An electron and a repulsive charge in a disc with a magnetic field and a flux line: hypervirial bounds

In effective atomic units, H = ½(−i∇ + A)² + 1/r acts in the 2D continuum region r < 1.5, with ψ = 0 at r = 1.5. The vector potential A_φ = ½r + 0.5/r describes a uniform field B = 1 and a line of 0.5 flux quanta at the centre. States go as e^(imφ). The wave function is regular at r = 0. Use moments of the density to locate E, the lowest level with m = 1, and its force on the wall at r = R = 1.5, meaning −∂E/∂R at fixed potential. Levels are counted within that sector.

Bounds, including intermediate ones, are rounded outwards (lower ones down, upper ones up), and the e at which the search starts is rounded down. Gaps come from the printed numbers.

Here ½(m/r + A_φ)² = 1.125/r² + 0.75 + 0.125r², so the kinetic energy has angular momentum 3/2. With r = 1.5x and e = 4.5E, u = √r × (radial function) obeys −u″ + Qu = eu, where Q = 2/x² + 3/x + 27/8 + (81/64)x². Let ∫u² dx = 1 and w = u′(1)². For g(0) = 0, the commutator with g∂ + ∂g gives ⟨Dg⟩ = g(1)w, where Dg = ½g‴ + 2(e − Q)g′ − Q′g. So
  g = x: w = 2e − 3⟨1/x⟩ − 27/4 − (81/16)⟨x²⟩
  g = x²: w = 4e⟨x⟩ − 4⟨1/x⟩ − 9 − (27/2)⟨x⟩ − (243/32)⟨x³⟩
  g = x³: w = 6e⟨x²⟩ − 5 − 15⟨x⟩ − (81/4)⟨x²⟩ − (81/8)⟨x⁴⟩
  g = x⁴: w = 8e⟨x³⟩ − 21⟨x²⟩ − 27⟨x³⟩ − (405/32)⟨x⁵⟩
  g = x⁵: w = 10e⟨x⁴⟩ + 14⟨x²⟩ − 27⟨x³⟩ − (135/4)⟨x⁴⟩ − (243/16)⟨x⁶⟩
  g = x⁶: w = 12e⟨x⁵⟩ + 40⟨x³⟩ − 33⟨x⁴⟩ − (81/2)⟨x⁵⟩ − (567/32)⟨x⁷⟩
  g = x⁷: w = 14e⟨x⁶⟩ + 81⟨x⁴⟩ − 39⟨x⁵⟩ − (189/4)⟨x⁶⟩ − (81/4)⟨x⁸⟩
  g = x⁸: w = 16e⟨x⁷⟩ + 140⟨x⁵⟩ − 45⟨x⁶⟩ − 54⟨x⁷⟩ − (729/32)⟨x⁹⟩
If Dg > 0 inside and g(1) ≤ 0, the two sides have opposite signs, so no level has that e. Dg is linear in e, so checking two energies excludes all between. The windows below are placed knowing the levels, from local-energy bounds.

Since 1/r + 0.75 + 0.125r² ≥ 163/96, and the lowest level without it is at least 4.486, E ≥ 6.183. The search therefore starts at e = 27.

g = 9x − 85x² + 412x³ − 1074x⁴ + 1423x⁵ − 906x⁶ + 221x⁷ has g(1) = 0 and
  x·Dg = e(18x − 340x² + 2472x³ − 8592x⁴ + 14230x⁵ − 10872x⁶ + 3094x⁷) + 313 − (5423/4)x − (10065/2)x² + (545399/16)x³ − (1440561/32)x⁴ − (17595/4)x⁵ + (666669/16)x⁶ − (512865/16)x⁷ + (256851/16)x⁸ − (17901/4)x⁹.
At e = 27 that is 313 − (3479/4)x − (28425/2)x² + (1613303/16)x³ − (8864049/32)x⁴ + (1519245/4)x⁵ − (4030035/16)x⁶ + (823743/16)x⁷ + (256851/16)x⁸ − (17901/4)x⁹, which stays above 1.4 on 0 < x < 1, coming closest near x = 0.89.
At e = 27.5 that is 313 − (3443/4)x − (28765/2)x² + (1633079/16)x³ − (9001521/32)x⁴ + (1547705/4)x⁵ − (4117011/16)x⁶ + (848495/16)x⁷ + (256851/16)x⁸ − (17901/4)x⁹, which stays above 0.36 on 0 < x < 1, coming closest near x = 0.62.
This excludes 27 ≤ e ≤ 27.5.

g = x − x² − 12x³ + 111x⁴ − 364x⁵ + 527x⁶ − 349x⁷ + 87x⁸ has g(1) = 0 and
  x·Dg = e(2x − 4x² − 72x³ + 888x⁴ − 3640x⁵ + 6324x⁶ − 4886x⁷ + 1392x⁸) + 1 + (249/4)x + (387/2)x² − (115025/16)x³ + (893395/32)x⁴ − (66507/2)x⁵ + (97365/32)x⁶ + (36207/2)x⁷ − (449145/32)x⁸ + (28269/4)x⁹ − (63423/32)x¹⁰.
At e = 27.5 that is 1 + (469/4)x + (167/2)x² − (146705/16)x³ + (1674835/32)x⁴ − (266707/2)x⁵ + (5662485/32)x⁶ − (232523/2)x⁷ + (775815/32)x⁸ + (28269/4)x⁹ − (63423/32)x¹⁰, which stays above 0.53 on 0 < x < 1, coming closest near x = 0.37.
At e = 28.5 that is 1 + (477/4)x + (159/2)x² − (147857/16)x³ + (1703251/32)x⁴ − (273987/2)x⁵ + (5864853/32)x⁶ − (242295/2)x⁷ + (820359/32)x⁸ + (28269/4)x⁹ − (63423/32)x¹⁰, which stays above 0.033 on 0 < x < 1, coming closest near x = 0.57.
This excludes 27.5 ≤ e ≤ 28.5.

g = x − 17x² + 197x³ − 1329x⁴ + 3885x⁵ − 5370x⁶ + 3512x⁷ − 879x⁸ has g(1) = 0 and
  x·Dg = e(2x − 68x² + 1182x³ − 10632x⁴ + 38850x⁵ − 64440x⁶ + 49168x⁷ − 14064x⁸) + 65 − (3355/4)x − (5451/2)x² + (1252875/16)x³ − (9077853/32)x⁴ + (2628549/8)x⁵ − (823131/32)x⁶ − (2966247/16)x⁷ + (2281851/16)x⁸ − 71118x⁹ + (640791/32)x¹⁰.
At e = 36 that is 65 − (3067/4)x − (10347/2)x² + (1933707/16)x³ − (21325917/32)x⁴ + (13817349/8)x⁵ − (75058011/32)x⁶ + (25354521/16)x⁷ − (5819013/16)x⁸ − 71118x⁹ + (640791/32)x¹⁰, which stays above 0.9 on 0 < x < 1, coming closest near x = 0.68.
At e = 50 that is 65 − (2955/4)x − (12251/2)x² + (2198475/16)x³ − (26089053/32)x⁴ + (18168549/8)x⁵ − (103927131/32)x⁶ + (36368153/16)x⁷ − (8969349/16)x⁸ − 71118x⁹ + (640791/32)x¹⁰, which stays above 0.28 on 0 < x < 1, coming closest near x = 1.
This excludes 36 ≤ e ≤ 50.

Local-energy bounds show that the lowest level is the only one between e = 28.5 and 36, with the next Δ ≈ 41.0 higher. For each degree of g, linear programs extend chains of excluded windows inwards from those two values until the steps become small, each aimed part of the way to the known level and checked exactly. On what is left, any g with g(1) = 1 puts w between the extremes of Dg.
degree | new windows | e ≥ | e ≤ | gap/Δ | w ≥ | w ≤ | seconds
4 | 0 | 28.5 | 36.0 | 0.18 | 42 | 58 | 0.06
6 | 0 | 28.5 | 36.0 | 0.18 | 42 | 58 | 0.07
8 | 11 | 29.0 | 30.2 | 0.029 | 43.9 | 46.1 | 0.3
10 | 12 | 29.488 | 29.564 | 0.0019 | 44.86 | 45.01 | 0.3
12 | 12 | 29.5213 | 29.5257 | 1.1e-4 | 44.9261 | 44.9350 | 0.4
14 | 15 | 29.52370 | 29.52381 | 2.7e-6 | 44.93109 | 44.93138 | 0.7
The best of these give 6.560822 ≤ E ≤ 6.560847, and the force w/(2R³) = w/6.75 lies between 6.656457 and 6.656501.

The eigenfunction has e ≈ 29.52, ⟨1/x⟩ ≈ 1.801, ⟨x⟩ ≈ 0.6035 and ⟨x²⟩ ≈ 0.3878 (uncertified), so the first relation reads w ≈ 59.04 − 5.40 − 6.75 − 1.96 ≈ 44.9.